Superlattice of three kinds of layer, with ε₁, ε₂, ε₃, ε₄, ε₅, ε₆, ε₇ and ε₈

An infinite stack has layers of kinds A, B and C. A bracket is 1 if the layers that end at i match it, forwards or backwards, and 0 otherwise, where a dot matches any layer. The energy is the sum over i of w = ε₁[B] + ε₂[C] + ε₃[AB] + ε₄[AC] + ε₅[BC] + ε₆[ACB] + ε₇[B.B] + ε₈[B.C]. Bound the least energy per layer, E₀, over all sequences, for (ε₁, ε₂, ε₃, ε₄, ε₅, ε₆, ε₇, ε₈) = (−9, 3, −1, 4, 4, 5, 6, 6), (2, 2, −2, 2, 1, 1, 1, −1) and (2, 1, −2, −2, −2, 2, −1, −1).

A sequence is a walk v → v′ on 9 states, the last two symbols, and w(x) is the cost of appending x. For any function u, u(v′) − u(v) telescopes, so E₀ ≥ min [w + u(v′) − u(v)] over all steps. Any cycle's mean cost is an upper bound, and the best u reaches the minimum mean cycle.

For (−9, 3, −1, 4, 4, 5, 6, 6), no step is cheaper than appending B to AA, so E₀ ≥ −9 − 1 = −10. Let fₖ(v) = min [w + fₖ₋₁(v′)], with f₀ = 0, be the least cost of k steps from v.

v | w(A) | w(B) | w(C) | f₁ | f₂ | f₃ | f₄
AA | 0 | −10 | 7 | −10 | −19 | −22 | −25
AB | −1 | −9 | 7 | −9 | −12 | −15 | −23
AC | 4 | 0 | 3 | 0 | −3 | −9 | −15
BA | 0 | −4 | 13 | −4 | −13 | −19 | −22
BB | −1 | −3 | 13 | −3 | −6 | −14 | −20
BC | 9 | 1 | 9 | 1 | −2 | −5 | −13
CA | 0 | −4 | 7 | −4 | −13 | −19 | −22
CB | −1 | −3 | 7 | −3 | −6 | −14 | −20
CC | 4 | 1 | 3 | 1 | −2 | −9 | −15

Cutting the walk into free pieces of k steps gives E₀ ≥ min fₖ/k = −10, −19/2, −22/3, −25/4. Karp's algorithm finds the cycle (AABB), which gives E₀ ≤ −5, leaving gaps of 47%, 42%, 22%, 12%. Gaps are relative to the full range of the energy per layer, from the minimum to the maximum mean cycle, 43/4. Take u = min [fₖ + 5k] over k = 0 to 4. Then no excess Δ = w + u(v′) − u(v) + 5 is negative:

v | u | Δ(A) | Δ(B) | Δ(C)
AA | −9 | 5 | 0 | 21
AB | −4 | 4 | 0 | 16
AC | 0 | 5 | 5 | 8
BA | −4 | 0 | 1 | 22
BB | 0 | 0 | 2 | 18
BC | 0 | 10 | 6 | 14
CA | −4 | 0 | 1 | 16
CB | 0 | 0 | 2 | 12
CC | 0 | 5 | 6 | 8

Δ vanishes along BB → BA → AA → AB → BB, which repeats (AABB), so E₀ = (ε₁ + ε₃)/2 = −5. No other cycle ties. A cheapest fault, …(AABB) ABB (AABB)…, pays 1 on BA → AB. Now vary ε₃ alone. As E₀ is concave, certificates at the crossings and limits (not shown) prove the whole table.

a ground state | E₀ | range
(AB) | (2ε₃ − 3)/2 | ε₃ ≤ −15/2
(ABB) | (2ε₃ − 12)/3 | −15/2 ≤ ε₃ ≤ −3
(AABB) | (ε₃ − 9)/2 | −3 ≤ ε₃ ≤ 3
(B) | −3 | ε₃ ≥ 3

For (2, 2, −2, 2, 1, 1, 1, −1), no step is cheaper than appending A to AB, so E₀ ≥ −2.

v | w(A) | w(B) | w(C) | f₁ | f₂ | f₃ | f₄
AA | 0 | 0 | 4 | 0 | −2 | −2 | −3
AB | −2 | 2 | 3 | −2 | −2 | −3 | −4
AC | 2 | 4 | 2 | 2 | 1 | −1 | −1
BA | 0 | 1 | 3 | 0 | −1 | −2 | −2
BB | −2 | 3 | 2 | −2 | −2 | −3 | −4
BC | 3 | 4 | 1 | 1 | 2 | 0 | 0
CA | 0 | −1 | 4 | −1 | −3 | −3 | −4
CB | −2 | 1 | 3 | −2 | −2 | −3 | −4
CC | 2 | 2 | 2 | 2 | 0 | −1 | −1

So E₀ ≥ min fₖ/k = −2, −3/2, −1, −1. Karp's algorithm finds the cycle (AAB), which gives E₀ ≤ −2/3, leaving gaps of 32%, 20%, 8.0%, 8.0%. Gaps are relative to the full range, 25/6. Take u = min [fₖ + (2/3)k] over k = 0 to 4. Then no excess Δ = w + u(v′) − u(v) + 2/3 is negative:

v | u | Δ(A) | Δ(B) | Δ(C)
AA | −2/3 | 2/3 | 0 | 16/3
AB | −4/3 | 0 | 8/3 | 5
AC | 0 | 1 | 10/3 | 8/3
BA | 0 | 0 | 1/3 | 11/3
BB | −4/3 | 0 | 11/3 | 4
BC | 0 | 2 | 10/3 | 5/3
CA | −5/3 | 5/3 | 0 | 19/3
CB | −4/3 | 0 | 5/3 | 5
CC | 0 | 1 | 4/3 | 8/3

Δ vanishes along AB → BA → AA → AB, which repeats (AAB), so E₀ = (ε₁ + 2ε₃)/3 = −2/3. No other cycle ties. A cheapest fault, …(AAB) AB (AAB)…, pays 1/3 on BA → AB. Now vary ε₇ alone.

a ground state | E₀ | range
(B) | 2 + ε₇ | ε₇ ≤ −6
(AB) | (ε₇ − 2)/2 | −6 ≤ ε₇ ≤ 2/3
(AAB) | −2/3 | ε₇ ≥ 2/3

For (2, 1, −2, −2, −2, 2, −1, −1), no step is cheaper than appending A to AB, so E₀ ≥ −2.

v | w(A) | w(B) | w(C) | f₁ | f₂ | f₃ | f₄
AA | 0 | 0 | −1 | −1 | −3 | −4 | −6
AB | −2 | 2 | −1 | −2 | −4 | −6 | −7
AC | −2 | 2 | 1 | −2 | −3 | −5 | −7
BA | 0 | −1 | −2 | −2 | −4 | −5 | −7
BB | −2 | 1 | −2 | −2 | −4 | −6 | −7
BC | 0 | −1 | 0 | −1 | −3 | −5 | −7
CA | 0 | −1 | −1 | −1 | −3 | −5 | −7
CB | −2 | 1 | −1 | −2 | −4 | −6 | −7
CC | −2 | −1 | 1 | −2 | −3 | −5 | −7

So E₀ ≥ min fₖ/k = −2, −2, −2, −7/4. Karp's algorithm finds the cycle (ABAC), which gives E₀ ≤ −7/4, leaving gaps of 9.1%, 9.1%, 9.1%, 0. Gaps are relative to the full range, 11/4. Take u = min [fₖ + (7/4)k] over k = 0 to 4. Then no excess Δ = w + u(v′) − u(v) + 7/4 is negative:

v | u | Δ(A) | Δ(B) | Δ(C)
AA | 0 | 7/4 | 1 | 1/2
AB | −3/4 | 0 | 15/4 | 3/2
AC | −1/4 | 0 | 13/4 | 11/4
BA | −1/2 | 9/4 | 1/2 | 0
BB | −3/4 | 0 | 11/4 | 1/2
BC | 0 | 7/4 | 0 | 3/2
CA | 0 | 7/4 | 0 | 1/2
CB | −3/4 | 0 | 11/4 | 3/2
CC | −1/4 | 0 | 1/4 | 11/4

Δ vanishes along AC → CA → AB → BA → AC, which repeats (ABAC), so E₀ = (ε₁ + ε₂ + 2ε₃ + 2ε₄ + 2ε₈)/4 = −7/4. No other cycle ties. A cheapest fault, …(ABAC) AC (ABAC)…, pays 1/2 on CA → AC. Now vary ε₂ alone.

a ground state | E₀ | range
(C) | ε₂ | ε₂ ≤ −4
(AC) | (ε₂ − 4)/2 | −4 ≤ ε₂ ≤ 0
(ABAC) | (ε₂ − 8)/4 | 0 ≤ ε₂ ≤ 2
(AB) | −3/2 | ε₂ ≥ 2